A particle in a wavy disc with the harmonics 2 and 6

A hard wall follows (ρ cos t, ρ sin t), with ρ = 1 + 0.1 cos 2t + 0.02 cos 6t. Bound the lowest eigenvalue λ of the continuum −∇² inside.

Bounds, including those on the sums u and v, are rounded outwards (lower ones down, upper ones up). Percentages come from the printed bounds.

The area is 1.0052π, so Faber–Krahn gives λ ≥ 5.753. In polar coordinates, these two sums solve −∇²ψ = k²ψ exactly, for k = 2.41 and 2.44:

u = J₀(2.41r) + 0.29 J₂(2.41r) cos 2θ − 0.25 J₄(2.41r) cos 4θ + 8.1 J₆(2.41r) cos 6θ − 76 J₈(2.41r) cos 8θ
v = J₀(2.44r) + 0.3 J₂(2.44r) cos 2θ − 0.29 J₄(2.44r) cos 4θ + 7.7 J₆(2.44r) cos 6θ − 68 J₈(2.44r) cos 8θ

Along the part of the wall that symmetry doesn't repeat, with each term rounded to four decimals and left out if that gives zero:

t | r | u on the wall | v on the wall
0° | 1.120 | −0.1421 + 0.1362 − 0.0237 + 0.0522 − 0.0169 = 0.0057 | −0.1568 + 0.1418 − 0.0286 + 0.0531 − 0.0166 = −0.0071
7.5° | 1.111 | −0.1322 + 0.1309 − 0.0200 + 0.0353 − 0.0079 = 0.0061 | −0.1469 + 0.1363 − 0.0241 + 0.0359 − 0.0078 = −0.0066
15° | 1.087 | −0.1056 + 0.1158 − 0.0108 + 0.0067 = 0.0061 | −0.1206 + 0.1207 − 0.0130 + 0.0066 = −0.0063
22.5° | 1.057 | −0.0711 + 0.0928 − 0.0268 + 0.0109 = 0.0058 | −0.0864 + 0.0968 − 0.0273 + 0.0107 = −0.0062
30° | 1.030 | −0.0395 + 0.0643 + 0.0090 − 0.0329 + 0.0045 = 0.0054 | −0.0549 + 0.0672 + 0.0109 − 0.0335 + 0.0044 = −0.0059
37.5° | 1.012 | −0.0173 + 0.0328 + 0.0147 − 0.0211 − 0.0039 = 0.0052 | −0.0327 + 0.0343 + 0.0178 − 0.0214 − 0.0038 = −0.0058
45° | 1.000 | −0.0027 + 0.0163 − 0.0071 = 0.0065 | −0.0181 + 0.0197 − 0.0070 = −0.0054
52.5° | 0.988 | 0.0121 − 0.0321 + 0.0136 + 0.0185 − 0.0033 = 0.0088 | −0.0034 − 0.0336 + 0.0164 + 0.0188 − 0.0032 = −0.0050
60° | 0.970 | 0.0353 − 0.0610 + 0.0073 + 0.0235 + 0.0028 = 0.0079 | 0.0199 − 0.0638 + 0.0089 + 0.0240 + 0.0028 = −0.0082
67.5° | 0.943 | 0.0698 − 0.0839 + 0.0142 + 0.0046 = 0.0047 | 0.0545 − 0.0879 + 0.0145 + 0.0045 = −0.0144
75° | 0.913 | 0.1096 − 0.0993 − 0.0060 + 0.0018 = 0.0061 | 0.0945 − 0.1041 − 0.0072 + 0.0017 = −0.0151
82.5° | 0.889 | 0.1422 − 0.1075 − 0.0094 − 0.0102 − 0.0014 = 0.0137 | 0.1272 − 0.1127 − 0.0114 − 0.0104 − 0.0014 = −0.0087
90° | 0.880 | 0.1548 − 0.1099 − 0.0105 − 0.0136 − 0.0027 = 0.0181 | 0.1399 − 0.1153 − 0.0127 − 0.0139 − 0.0026 = −0.0046

A fine grid with a bound on the second derivative proves u ≥ 0.0043 and v ≤ −0.0045 on the whole wall. As v(0) = 1, a nodal domain of v lies inside, so λ ≤ 2.44² = 5.9536. If u were negative somewhere inside, that nodal domain would have the level 2.41², and so by Faber–Krahn an area of at least 0.9957π. For r ≤ 0.15, |Jₘ(x)| ≤ (x/2)ᵐ/m! gives u ≥ J₀(0.3615) − 0.005 > 0. The remaining area 0.9827π is too small. So u is positive, and by Barta λ ≥ 2.41² = 5.8081. Linear programs for the coefficients, which must leave a margin for the gaps in the grid, give:

highest order | lower | upper | gap/upper | time
0 | 4.61 | 7.47 | 38% | 0.3 s
2 | 5.62 | 6.13 | 8.3% | 0.4 s
4 | 5.62 | 6.13 | 8.3% | 0.4 s
8 | 5.853 | 5.904 | 0.86% | 0.5 s
14 | 5.872 | 5.885 | 0.22% | 0.8 s
22 | 5.8778 | 5.8800 | 0.037% | 1.1 s

The best lower bound, 5.8778, beats Faber–Krahn by 2.2%.